A one-dimensional cluster A₂B with contact forces

The real line holds two bosons A of mass 1 and one particle B of mass 2. H = Σpᵢ²/2mᵢ + Σgᵢⱼδ(xᵢ − xⱼ) over three pairs (ħ = 1), where g(AA) = 1 and g(AB) = −2. Is A₂B stable, and where is the bottom E of its spectrum?

Decimal bounds, including those on the margin of stability, are rounded outwards (lower ones down, upper ones up). Percentages come from the printed bounds.

A pair of reduced mass μ has the cusp exp(−κ|x|), with κ = −μg: κ(AA) = −1 × 1/2 = −1/2 and κ(AB) = 2 × 2/3 = 4/3. So AB is bound at −½ × 4/3 × 2 = −4/3.

Hall–Post: the internal kinetic energy is the sum of the pairs' relative ones with weights (mᵢ + mⱼ)/4, and each weight divides that pair's energy. Dropping the AA repulsion leaves E ≥ −2 × (4/3)/(3/4) = −32/9 ≥ −3.5556.

Barta: E is at least the least Hψ/ψ of any positive ψ. The product ψ of the three cusps cancels every δ, and decays in each gap at the rate a = Σκ of the pairs spanning it. With vᵢ = −∂ᵢ ln ψ/mᵢ, the two orderings up to reflection have
ordering | a | v | Hψ/ψ = −Σ½mv² | probability
AAB | 5/6, 8/3 | −5/6, −11/6, 4/3 | −25/72 − 121/72 − 16/9 = −137/36 | 5/13
ABA | 5/6, 5/6 | −5/6, 0, 5/6 | −25/72 − 25/72 = −25/36 | 8/13
The least value, in AAB, proves E ≥ −137/36 ≥ −3.8056. The probabilities go as 1/Πa, halved for ABA with no separate mirror image, and averaging gives E ≤ −295/156 ≤ −1.8910.

The v need not be a gradient. Squaring ∂ᵢ + mᵢvᵢ proves E ≥ −max Σ½mv² whenever the separation speeds of two neighbours, before and after their exchange, add up to at least −2g: −2 for AA and 4 for AB. The optimum rounds to this, with v reversed and negated in mirror images.
ordering | v | Σ½mv²
AAB | −0.5, −1.5, 1 | 2.25
ABA | −1.5, 0, 1.5 | 2.25
In AAB, for instance, AA has 2 × (−1) = −2 and AB has 2.5 + 1.5 = 4 with ABA. Hence E ≥ −2.25.

For an upper bound, let the rate in a gap depend freely on the two groups that it separates: a = 1.1 for A–AB and 2.4 for B–A₂.
ordering | probability | v | Σ½mv² | contacts Σga
AAB | 0.4783 | −1.1, −1.3, 1.2 | 2.890 | 1.1 − 4.8 = −3.7
ABA | 0.5217 | −1.1, 0, 1.1 | 1.210 | −2.2 − 2.2 = −4.4
The unrounded entries give E ≤ −2.0517, and sums of 3, 8 and 24 such functions, with identical particles told apart and then symmetrized, give −2.0992, −2.1100 and −2.1119 (0.43 s).

Against E ≤ −2.1119, relative gaps are 68% for Hall–Post, 80% for Barta and 6.5% for the unrounded v, whose bound is −2.25 (5 ms). Dropping the AA repulsion lowers that to −2.746. Uncertified, the optimum's multipliers (and the trial state) give probability 0.600 (0.518) to AAB and 0.400 (0.482) to ABA, while ⟨δ⟩ is 0.30 (0.47) for AA and 1.20 (1.17) for AB.

Thresholds are −4/3 for A + AB and 0 for B + A₂. So A₂B is stable, by at least 0.7785 and at most 0.9167, against A + AB.